Delsarte–Yudin bounds for 8 particles on the sphere S⁴ with the attractive–repulsive power law r³ − 5r

N = 8 classical particles lie on the unit sphere in ℝ⁵, and r is the chord between two. The energy E sums r³ − 5r over all 28 pairs, and E₀ is its minimum. Particles may coincide.

Bounds are rounded outwards (lower ones down, upper ones up). Gaps and the slack on the trial come from the printed bounds.

Write r³ − 5r as f(t), with t = x·y = 1 − r²/2. The zonal polynomials of S⁴ are P₁ = t, P₂ = (5t² − 1)/4, P₃ = (7t³ − 3t)/4, P₄ = (21t⁴ − 14t² + 1)/8, P₅ = (33t⁵ − 30t³ + 5t)/8, … By the addition theorem, each structure factor S_k = 1 + (1/4) Σ_pairs P_k(t) is a sum of squares. For h = Σ c_k P_k,
E = 32 c₀ − 4 h(1) + Σ_pairs (f − h) + 4 Σ_(k≥1) c_k S_k,
so E₀ ≥ 32 c₀ − 4 h(1) if h ≤ f and c₁, c₂, … ≥ 0. Numerically f = −3.81 − 0.346 P₁ + 1.86 P₂ + 0.607 P₃ + 0.334 P₄ + 0.218 P₅ + 0.155 P₆ + … The negative P₁ term rules out h = f.

Linear programs find h, and interval arithmetic proves h ≤ f. The dual optimum (uncertified) gives a particle w partners at each contact point t, and its first negative S_k shows the least degree worth trying next.
degree | t (w) with w ≥ 0.01 | f(t) | lower bound | next S_k ≤ −0.002 (k ≤ 20) | seconds
1 | 0.167 (7) | −4.303 | −120.50 | S₂ = −0.51 | 0.03
2 | 0.293 (7) | −4.264 | −119.41 | S₃ = −0.23 | 0.07
3 | 0.177 (4.6), 0.438 (2.4) | −4.303, −4.109 | −118.65 | – | 0.08

The best of 300 descents has, numerically, the same distances around every particle. Its pairs lie at t = −0.400 (×4), 0.300 (×24), where f = −3.682, −4.259 (at the unrounded t). Its S_k start 2.4, 0.13, 0.12, 0.84, 1.5, 1.4. Its verified energy gives −118.65 ≤ E₀ ≤ −116.95. Random positions average −106.67, so the correlation energy (the amount that the upper bound saves) is 10.28. Relative to the correlation energy, the gap is 35% at degree 1, 24% at 2 and 17% at 3.

A short certificate is exactly
h = −3.947 + 1.21 P₂ + 0.83 P₃,
with h ≤ f proved on 12 subintervals. It has h(1) = −1.907 against f(1) = 0, so E₀ ≥ −118.68. Its slack on the trial is 1.73. From unrounded values, the S_k supply 58.7% of that, including S₂ (35.3%) and S₃ (23.4%). The table shares out the rest, assigning the trial's pairs to the nearest local minimum of f − h.
t | P₂, P₃ | f | h | pairs | share of slack
0.186 | −0.207, −0.128 | −4.302 | −4.304 | 28 | 41.3%
0.451 | 0.004, −0.178 | −4.089 | −4.089 | 0 | 0%

The same h gives E₀ ≥ −1.9735N² + 0.9535N for every N.
N | lower | upper
6 | −65.33 | −63.57
7 | −90.03 | −88.14
8 | −118.68 | −116.95
9 | −151.28 | −149.11
10 | −187.82 | −185.42